Two-sided bounds for a Dirac particle in the soft-core Coulomb potential

In the continuum in two dimensions (ħ = c = 1, unit mass), the radial Dirac equations are G′ + κG/r = (1 + E − V)F and F′ − κF/r = (1 − E + V)G, with V = −0.4/√(r² + 0.25). Bound the lowest level above −1 for κ = −1/2, κ = −3/2 and κ = 1/2. Errors are relative to the binding energy 1 − E.

Bounds are rounded outwards (lower ones down, upper ones up). Errors come from the printed numbers.

Eliminating F shows that Q = ∫[(G′ + κG/r)²/(1 + E − V) + (1 − E + V)G²] dr vanishes on an eigenfunction. Its denominator is positive for E > −1, as V ≤ 0. Completing the square with any guess y(r) for −F/G gives Q ≥ ∫(1 + y²)(L − E)G² dr, where L = V + (1 − y² + y′ − 2κy/r)/(1 + y²). So E ≥ inf L. Since Q falls as E rises, any G with Q < 0 at a trial energy under 1 puts a level below it (Talman's minimax). Averages are taken in G². From a simple start, and with coefficients from convex optimization, each step adds the term that does best and can be rounded and proved in interval arithmetic, with near ties going to the shorter formula. A few of the others, picked by rank, are compared with it, using unrounded and uncertified optima. The tables give L at a few radii, the lower bound's error, and the time to round and prove it. Errors are measured from the middle of a validated node count's interval.

Take κ = −1/2. As V ≥ −0.4/r, E ≥ √(1 − (0.4/0.5)²) ≥ 0.600 (144%).
1. With y = 0.3, L = V + (0.91 + 0.3/r)/1.09 ≥ 0.751, tightest at r ≈ 0.94.
2. Adding r/√(1 + r²) removes 91% of the error. That gain would be 94% as large with r/(0.5 + r) and 50% with r/(25 + r²). With y = 0.03 + 0.24r/√(1 + r²), y′ + y/r = 0.03/r + 0.24(2 + r²)/(1 + r²)^(3/2) and L ≥ 0.8286, tightest at r ≈ 0.34 and 2.1.
3. Adding r/(0.5 + r) removes 56% of the error. That gain would be 64% as large with r/(4 + r²) and 23% with 1/(5 + r). The constant drops out. With y = 0.14r/√(1 + r²) + 0.145r/(0.5 + r), y′ + y/r = 0.14(2 + r²)/(1 + r²)^(3/2) + 0.58(1 + r)/(1 + 2r)² and L ≥ 0.8327, tightest at r ≈ 1.9.
4. Adding r/(0.04 + r²) removes 63% of the error. That gain would be 89% as large with r/√(0.01 + r²) and 3.9% with r e^(−2r). With y = 0.09r/√(1 + r²) + 0.2023r/(0.5 + r) − 0.0054r/(0.04 + r²), y′ + y/r = 0.09(2 + r²)/(1 + r²)^(3/2) + 0.8092(1 + r)/(1 + 2r)² − 0.27/(1 + 25r²)² and L ≥ 0.8347, tightest at r ≈ 0.64 and 1.7.
A node count gives 0.8358907 < E < 0.8358908.
step | L(0.2) | L(0.77) | L(1.8) | L(3.4) | L(6) | error | time
1 | 1.468 | 0.757 | 0.774 | 0.799 | 0.814 | 52% | 10 ms
2 | 0.8534 | 0.8419 | 0.8291 | 0.8335 | 0.8432 | 4.4% | 80 ms
3 | 0.8692 | 0.8358 | 0.8328 | 0.8355 | 0.8402 | 1.9% | 0.1 s
4 | 0.8483 | 0.8349 | 0.8347 | 0.8364 | 0.8386 | 0.73% | 0.2 s
G = √r e^(−0.45r) has ⟨V⟩ ≈ −0.258368 and ⟨0.45²/(1.8388 − V)⟩ ≈ 0.097136, whose sum is below −0.1612, so E ≤ 0.8388 (1.8%). G = √r e^(−0.51√(r² + 0.36)) has ⟨V⟩ ≈ −0.26664558 and ⟨(0.51r/√(0.36 + r²))²/(1.83595 − V)⟩ ≈ 0.10259551, whose sum is below −0.16405, so E ≤ 0.83595 (0.036%). The Schrödinger equation gives about 0.83791, rest mass included, which these bounds exclude even without the node count.

Take κ = −3/2. As V ≥ −0.4/r, E ≥ √(1 − (0.4/1.5)²) ≥ 0.9637 (3.1%).
1. With y = 0.134, L = V + (0.982044 + 0.402/r)/1.017956 ≥ 0.96409, tightest at r ≈ 5.4.
2. Adding r/√(4 + r²) removes 76% of the error. That gain would be 81% as large with e^(−0.5r). With y = 0.104 + 0.02932r/√(4 + r²), y′ + 3y/r = 0.312/r + 0.02932(16 + 3r²)/(4 + r²)^(3/2) and L ≥ 0.96463, tightest at r ≈ 1.8 and 7.2.
3. Adding r e^(−r) removes 41% of the error. That gain would be 65% as large with r/√(1 + r²). With y = 0.093 + 0.0405r/√(4 + r²) + 0.00862r e^(−r), y′ + 3y/r = 0.279/r + 0.0405(16 + 3r²)/(4 + r²)^(3/2) + 0.00862(4 − r)e^(−r) and L ≥ 0.964698, tightest at r ≈ 1.7, 3.9 and 11.
A node count gives 0.96479741 < E < 0.96479742.
step | L(2) | L(3.8) | L(6.9) | L(11) | L(20) | error | time
1 | 0.96815 | 0.96428 | 0.96414 | 0.96430 | 0.96447 | 2.0% | 20 ms
2 | 0.96467 | 0.96477 | 0.96463 | 0.96467 | 0.96480 | 0.48% | 80 ms
3 | 0.964743 | 0.964699 | 0.964721 | 0.964704 | 0.964755 | 0.28% | 0.2 s
G = r^(3/2) e^(−0.27r) has ⟨V⟩ ≈ −0.07101625 and ⟨0.27²/(1.96481 − V)⟩ ≈ 0.03582584, whose sum is below −0.03519, so E ≤ 0.96481 (0.036%). G = r^1.51 e^(−0.267r) has ⟨V⟩ ≈ −0.069799923 and ⟨(0.01/r − 0.267)²/(1.9647994 − V)⟩ ≈ 0.034599267, whose sum is below −0.0352006, so E ≤ 0.9647994 (0.0056%).

Take κ = 1/2.
1. With y = −0.726/r + 0.11, y′ − y/r = 1.452/r² − 0.11/r and L ≥ 0.9534, tightest at r ≈ 4.2.
2. Adding 1/(1 + r) removes 98% of the error. That gain would be 91% as large with r/(1 + r²). With y = −0.682/r + 0.1402 − 0.319/(1 + r), y′ − y/r = 1.364/r² − 0.1402/r + 0.319(1 + 2r)/(r(1 + r)²) and L ≥ 0.96143, tightest at r ≈ 4.4 and ∞.
3. Adding r/(25 + r²) removes 63% of the error. That gain would be 99.7% as large with e^(−0.5r). With y = −0.675/r + 0.14 − 0.3326/(1 + r) + 0.0084r/(25 + r²), y′ − y/r = 1.35/r² − 0.14/r + 0.3326(1 + 2r)/(r(1 + r)²) − 0.0168r²/(25 + r²)² and L ≥ 0.961522, tightest at r ≈ 2.7 and 8.1.
A node count gives 0.9615758 < E < 0.9615759.
step | L(1) | L(3.3) | L(6.2) | L(10) | L(20) | error | time
1 | 1.0649 | 0.9550 | 0.9556 | 0.9608 | 0.9673 | 21% | 0.1 s
2 | 0.96359 | 0.96148 | 0.96146 | 0.96151 | 0.96151 | 0.38% | 0.2 s
3 | 0.961860 | 0.961532 | 0.961527 | 0.961525 | 0.961550 | 0.14% | 0.3 s
G = r^(3/2) e^(−0.3r) has ⟨V⟩ ≈ −0.0786871 and ⟨(2/r − 0.3)²/(1.96168 − V)⟩ ≈ 0.0403657, whose sum is below −0.03832, so E ≤ 0.96168 (0.27%). G = r^1.41 e^(−0.279r) has ⟨V⟩ ≈ −0.07776858 and ⟨(1.91/r − 0.279)²/(1.961593 − V)⟩ ≈ 0.03936115, whose sum is below −0.038407, so E ≤ 0.961593 (0.045%).

Without the node counts, the best bounds above put E(−3/2) − E(−1/2) between 0.1287 and 0.1301, and E(1/2) − E(−3/2) between −0.00328 and −0.00310, which fixes the sign of this spin–orbit splitting.